The order of the low levels of H₆⁴⁺ (2 × 3 ladder, R = 1.25 bohr)

Two electrons move in the continuum around fixed nuclei: H(1), H(2) and H(3) are one row of a square grid of spacing R, and H(4), H(5) and H(6) lie beside them in that order, where R = 1.25. In atomic units Ĥ = h₁ + h₂ + 1/r₁₂, with h = −∇²/2 − 1/r_H(1) − 1/r_H(2) − 1/r_H(3) − 1/r_H(4) − 1/r_H(5) − 1/r_H(6). Energies omit the nuclear repulsion, 7·1/1.25 + 4·1/1.768 + 2·1/2.5 + 2·1/2.795 ≈ 9.378. The point group is D2h, with H(1) at (−0.63, −1.25, 0) and H(2) at (−0.63, 0, 0) and the others placed by symmetry. Levels are numbered 1¹Ag, 2¹Ag, … in each sector. How much of their order can be proved?

Bounds are rounded outwards (lower ones down, upper ones up). Gaps come from the printed numbers.

The states of h below −0.88 are counted by the eigenvalues above 1 of its Birman–Schwinger kernel. Expanding that in 1224 Sturmians, with a bound on the rest, shows that eigenvalue number 29 is at most 0.97, so there are only 28: 7×ag + 5×b₂u + 5×b₃u + 4×b₁u + 2×b₁g + 2×b₃g + 2×b₂g + au. Gaussian orbitals |i⟩ approximate those, and b₃u + 2×ag + b₁g + b₂u + b₃g + b₂g more allow for correlation. Bounds on their residuals prove h ≥ Σ eᵢ|i⟩⟨i| − 0.88(1 − P), where P projects on all 35. These are the main ones used below, with their radius about the centre of charge, their mean inverse distance from each kind of centre (which shows where they sit) and their e:

orbital | √⟨r²⟩ | ⟨1/r_H(1)⟩ | ⟨1/r_H(2)⟩ | e
1ag | 1.11 | 0.74 | 1.13 | −4.159
1b₂u | 1.55 | 0.83 | 0.71 | −3.269
1b₃u | 1.47 | 0.66 | 0.97 | −2.970
1b₁u | 1.71 | 0.55 | 0.68 | −2.404
2ag | 1.9 | 0.70 | 0.75 | −2.379
1b₁g | 1.9 | 0.70 | 0.60 | −2.168
3ag | 2.3 | 0.48 | 0.54 | −1.866
1b₃g | 2.3 | 0.50 | 0.49 | −1.736

Without repulsion a configuration has its bare energy, the sum of its e. A state with an electron outside P is only known to lie above −4.159 − 0.88 = −5.039, a ceiling on every bound from these orbitals. Bazley's projection restores part of the repulsion: by Cauchy–Schwarz, 1/r₁₂ is at least the operator that is (Q r₁₂ Q)⁻¹ on a set Q of configurations and 0 elsewhere, so that replacement lowers every level. Here Q holds all 1225 products, and the true Ĥ in the same space gives upper bounds (35 s). Each gap is relative to the level's distance below the one-electron ion at −4.158.

level | leading configuration (uncertified) | its bare energy | lower | upper | gap
1¹Ag | (1ag)² 96% | −4.159 − 4.159 = −8.318 | −7.538 | −7.495 | 1.3%
1³B₂u | 1ag 1b₂u 99% | −4.159 − 3.269 = −7.428 | −6.905 | −6.892 | 0.48%
1¹B₂u | 1ag 1b₂u 96% | −4.159 − 3.269 = −7.428 | −6.667 | −6.612 | 2.2%
1³B₃u | 1ag 1b₃u 99% | −4.159 − 2.970 = −7.129 | −6.574 | −6.557 | 0.71%
1¹B₃u | 1ag 1b₃u 95% | −4.159 − 2.970 = −7.129 | −6.367 | −6.307 | 2.8%
2¹Ag | (1b₂u)² 54% | −3.269 − 3.269 = −6.538 | −6.041 | −6.004 | 2.0%
1³B₁u | 1ag 1b₁u 98% | −4.159 − 2.404 = −6.563 | −6.038 | −6.016 | 1.2%
1³Ag | 1ag 2ag 98% | −4.159 − 2.379 = −6.538 | −6.023 | −5.997 | 1.4%
1¹B₁u | 1ag 1b₁u 95% | −4.159 − 2.404 = −6.563 | −5.945 | −5.894 | 2.9%
1¹B₁g | 1ag 1b₁g 64% | −4.159 − 2.168 = −6.327 | −5.871 | −5.859 | 0.71%
1³B₁g | 1ag 1b₁g 96% | −4.159 − 2.168 = −6.327 | −5.819 | −5.799 | 1.2%
3¹Ag | 1ag 2ag 52% | −4.159 − 2.379 = −6.538 | −5.801 | −5.716 | 5.5%
2³B₁g | 1b₂u 1b₃u 96% | −3.269 − 2.970 = −6.239 | −5.703 | −5.684 | 1.2%
2³Ag | 1ag 3ag 96% | −4.159 − 1.866 = −6.025 | −5.585 | −5.570 | 1.1%
4¹Ag | 1ag 3ag 83% | −4.159 − 1.866 = −6.025 | −5.557 | −5.518 | 2.9%
2¹B₁g | 1b₂u 1b₃u 61% | −3.269 − 2.970 = −6.239 | −5.547 | −5.478 | 5.2%
1¹B₃g | 1ag 1b₃g 87% | −4.159 − 1.736 = −5.895 | −5.461 | −5.445 | 1.2%
1³B₃g | 1ag 1b₃g 95% | −4.159 − 1.736 = −5.895 | −5.455 | −5.438 | 1.3%

The same calculation puts every other level at −5.377 or above, so exactly 10·1 + 8·3 = 34 states lie lower, counting each level's spin and spatial degeneracy. The proved order is 1¹Ag < 1³B₂u < 1¹B₂u < 1³B₃u < 1¹B₃u < {2¹Ag, 1³B₁u, 1³Ag} < 1¹B₁u < 1¹B₁g < {1³B₁g, 3¹Ag} < 2³B₁g < 2³Ag < {4¹Ag, 2¹B₁g} < {1¹B₃g, 1³B₃g}, with overlapping enclosures in braces. Repulsion puts 2³Ag below 2¹B₁g, although 1ag 3ag starts 0.214 above 1b₂u 1b₃u.

Separate Temple–Lehmann bounds with correlated Gaussians narrow 1¹Ag to [−7.5010480, −7.5009885], 1³B₂u to [−6.8937314, −6.8936839] and 1¹B₂u to [−6.621573, −6.621471].

Where one configuration makes up at least half of both a triplet and a singlet of the same symmetry, the best of these enclosures test Hund's rule. The means are those of the pure configuration in each spin:

configuration | levels | ⟨r₁₂⟩ | ⟨1/r₁₂⟩ | singlet − triplet | lower level
1ag 1b₂u | 1³B₂u, 1¹B₂u | 2.07, 1.46 | 0.551, 0.881 | [0.2721109, 0.2722604] | triplet
1ag 1b₃u | 1³B₃u, 1¹B₃u | 1.95, 1.46 | 0.588, 0.907 | [0.190, 0.267] | triplet
1ag 1b₁u | 1³B₁u, 1¹B₁u | 2.04, 1.75 | 0.567, 0.730 | [0.071, 0.144] | triplet
1ag 2ag | 1³Ag, 3¹Ag | 2.06, 1.95 | 0.558, 0.750 | [0.196, 0.307] | triplet
1ag 1b₁g | 1³B₁g, 1¹B₁g | 2.10, 2.05 | 0.548, 0.640 | [−0.072, −0.040] | singlet
1b₂u 1b₃u | 2³B₁g, 2¹B₁g | 2.02, 1.96 | 0.567, 0.675 | [0.137, 0.225] | triplet
1ag 3ag | 2³Ag, 4¹Ag | 2.44, 2.39 | 0.475, 0.546 | [0.013, 0.067] | triplet
1ag 1b₃g | 1³B₃g, 1¹B₃g | 2.40, 2.38 | 0.483, 0.522 | [−0.023, 0.010] | undecided